Stability against breakup of charges (+2, −1, +1, −1) of masses (5, 1.5, 1, 1)

Four point charges move in continuous three-dimensional space, with H = Σ pᵢ²/2mᵢ + Σᵢ<ⱼ qᵢqⱼ/rᵢⱼ and ħ = 1. Particles 1 to 4 have charges +2, −1, +1, −1 and masses 5, 1.5, 1, 1. E is the bottom of the spectrum, at zero total momentum. Labels such as 12 name groups of particles. Is there a bound state, and by how much?

All bounds are rounded outwards (lower ones down, upper ones up). Percentages come from the printed numbers and, except the first trial function's, are rounded down.

By the HVZ theorem the continuum starts at the lowest breakup into two fragments. A trial energy proves binding only against lower bounds on those. A fragment with no attraction counts as 0, and a pair with attraction −g/r and ν = 1/mᵢ + 1/mⱼ has −g²/(2ν). Triples are bounded below by a verified local energy (Barta) or by their pairs. Upper bounds come from Gaussians or from their own breakups. Rounded outwards:
12: g = 2, ν = 13/15, energy [−2.307693, −2.307692]
14: g = 2, ν = 1.2, energy [−1.666667, −1.666666]
23: g = 1, ν = 5/3, energy −0.3
34: g = 1, ν = 2, energy −0.25
123: [−2.310660, −2.307692], not shown to be below its pair 12
124: [−2.925420, −2.919967], at least 26% below its pair 12
134: [−1.669500, −1.666666], not shown to be below its pair 14
234: [−0.301643, −0.300221], at least 0.073% below its pair 23

The breakups are:
fragments | their charges | energy
124 + 3 | 0, +1 | [−2.925420, −2.919967]
12 + 34 | +1, 0 | [−2.557693, −2.557692]
123 + 4 | +2, −1 | [−2.310660, −2.307692]
14 + 23 | +1, 0 | [−1.966667, −1.966666]
134 + 2 | +2, −1 | [−1.669500, −1.666666]
234 + 1 | −1, +2 | [−0.301643, −0.300221]
13 + 24 | +3, −2 | 0
The lowest is 124 + 3.

A first trial function is exp(−Σ aᵢⱼrᵢⱼ²), with a₁₂ = 1.4, a₁₄ = 0.31, a₂₃ = 6.9×10⁻⁴, a₃₄ = 4.8×10⁻⁴ and the rest zero. Its kinetic energy is (3/2)Σaν ≈ (3/2)(1.4 × 13/15 + 0.31 × 1.2 + 6.9×10⁻⁴ × 5/3 + 4.8×10⁻⁴ × 2) ≈ 2.381. Each ⟨1/r⟩ is √(8/(πΩ)), where Ω is the pair's resistance in a network of conductances aᵢⱼ: Ω₁₂ = 0.7141, Ω₁₃ = 855.5, Ω₁₄ = 3.223, Ω₂₃ = 855.4, Ω₂₄ = 3.936, Ω₃₄ = 856.1. The potential energy is −2 × 1.888 + 2 × 0.05456 − 2 × 0.8889 − 0.05456 + 0.8043 − 0.05454 ≈ −4.749. The total, about −2.368, is 19% short of −2.925420.

Sums of such Gaussians, with every aᵢⱼ locally optimized as a random search adds terms, under a growing cap on their widths, give in ball arithmetic the upper bounds U. Margins are relative, and rounded down.
Gaussians | U | margin below −2.925420 | below −2.919967 (no proof) | seconds
1 | −2.3709 | −19.0% | −18.9% | 0.05
3 | −2.7909 | −4.60% | −4.43% | 0.2
8 | −2.8993 | −0.893% | −0.708% | 0.6
20 | −2.918666 | −0.231% | −0.0446% | 1.3
60 | −2.919818 | −0.192% | −0.00511% | 2.7
200 | −2.919996 | −0.186% | 9.93×10⁻⁴% | 9.9

The best U is 2.9×10⁻⁵ below the fragments' own upper bound, but two upper bounds prove nothing. Binding stays unproved until 124 + 3 can be shown to lie above −2.919996. A separate splitting of H into triples gives E ≥ −2.9562, so the binding energy is at most 0.0363.

In the last trial state (⟨1/r⟩ is rounded so as to raise the energy, and ⟨r⟩ is uncertified):
pairs | qᵢqⱼ | ⟨1/r⟩ | ⟨r⟩ | ⟨r⟩ of the pair alone
12 | −2 | 2.1302 | 0.724 | 0.650
13 | +2 | 0.0055808 | 216 | –
14 | −2 | 1.2387 | 1.28 | 0.900
23 | −1 | 0.0055807 | 216 | 2.50
24 | +1 | 0.89801 | 1.52 | –
34 | −1 | 0.0055808 | 216 | 3.00